Proving the ground-state spin of a dimer of σ-, π- and δ-bonded ions with nine electrons as the crystal field varies

The cluster has eight orbitals and nine electrons, with model parameters in eV:
- ions A and B: orbitals σ, π, π′ and δ at ε = 0; U = 2.5, J = 0.5
Each atom has Σ εᵢnᵢ + U Σ nᵢ↑nᵢ↓, plus Kanamori's (U − 5J/2)nᵢnⱼ − 2J Sᵢ·Sⱼ + J(c†ᵢ↑c†ᵢ↓cⱼ↓cⱼ↑ + h.c.) for each pair of its orbitals. The hopping −t Σσ (c†ᵢσ cⱼσ + h.c.) has t = 0.4 for A(σ)–B(σ); t = 0.2 for A(π)–B(π) and A(π′)–B(π′); t = 0.05 for A(δ)–B(δ).

Let H(λ) be this Hamiltonian with λ eV added to the levels of A(δ) and B(δ). E(S) is the finite model's lowest energy with nine electrons and total spin S. Which spin is lowest at each point of 1.5 ≤ λ ≤ 4?

Lower bounds are rounded down (after a tiny safety margin that can shift even round values), intervals where the spin is proved are rounded inwards, and those that contain a crossing outwards. Percentages come from the printed intervals.

Values on a grid prove nothing in between, but each E is a minimum of functions linear in λ, and so is concave. It therefore lies above the chord through any two lower bounds, between their points, and below the straight line ⟨H(λ)⟩ of any one trial state, whose slope is that state's occupation of the raised orbitals. The lower bounds below come from verified Cholesky factorizations (the numbers of multiplets are 1344 for S = 3/2, 216 for S = 5/2 and eight for S = 7/2; 18 s in all), and the lines from the lowest state at each point, rounded upwards.

λ | E(3/2) ≥ | line above E(3/2) | E(5/2) ≥ | line above E(5/2) | E(7/2) ≥ | line above E(7/2) | other spins ≥
1.5 | 21.6979 | 18.698 + 2.0001λ | 21.6419 | 18.642 + 2.0001λ | 21.5999 | 18.6001 + 2.0001λ | 21.7688
2 | 22.6555 | 20.5695 + 1.0431λ | 22.6168 | 20.5377 + 1.0396λ | 22.5999 | 18.6001 + 2.0001λ | 22.7688
2.08 | 22.7225 | 22.5871 + 0.0652λ | 22.6998 | 20.5429 + 1.0371λ | 22.7599 | 18.6001 + 2.0001λ | 22.9287
3 | 22.7659 | 22.6634 + 0.0343λ | 23.6446 | 20.5861 + 1.0196λ | 24.5999 | 18.6001 + 2.0001λ | 23.0038
4 | 22.7922 | 22.7114 + 0.0203λ | 24.6596 | 20.6135 + 1.0116λ | 26.5999 | 18.6001 + 2.0001λ | 23.0312

The lines above E(3/2) from λ = 3 and 4 meet at λ ≈ 3.4286, at a height of 22.7810. The nearest rival chord, under the other spins, is at 23.0155 there and clears both ends too, so S = 3/2 on that whole interval. Between λ = 2 and 2.08, the chord under E(5/2) minus the line 18.6001 + 2.0001λ above E(7/2) goes from 0.0165 to −0.060508, which gives S = 7/2 from 2 up to 2.0171. Between λ = 2.08 and 3, the chord under E(3/2) minus the line 20.5429 + 1.0371λ above E(5/2) goes from 0.022432 to −0.8883, which gives S = 5/2 from 2.08 up to 2.1026. Between λ = 3 and 2.08, the chord under E(5/2) minus the line 22.6634 + 0.0343λ above E(3/2) goes from 0.8783 to −0.034944, which gives S = 3/2 from 3 down to 2.116. The points were chosen one at a time, each near the middle of a long stretch that was still open. Using every interval's chords and the lines from its two ends, they decide this much:

point added | proved | share of the range left open
1.5 and 4 | S = 7/2 on (1.5, 1.55); S = 3/2 on (3.51, 4) | 78%
3 | S = 7/2 on (1.5, 1.56); S = 3/2 on (2.7, 4) | 46%
2 | S = 7/2 on (1.5, 2.01); S = 5/2 on (2.02, 2.04); S = 3/2 on (2.12, 4) | 3.6%
2.08 | S = 7/2 on (1.5, 2.0171); S = 5/2 on (2.0178, 2.1026); S = 3/2 on (2.1039, 4) | 0.080%

The octet and the sextet cross somewhere in 2.0171 ≤ λ ≤ 2.0178. At λ = 2 their lines' slopes are 2.0001 and 1.0396, so raising λ favours the sextet. The sextet and the quartet cross somewhere in 2.1026 ≤ λ ≤ 2.1039. At λ = 2.08 their lines' slopes are 1.0371 and 0.0652, so raising λ favours the quartet.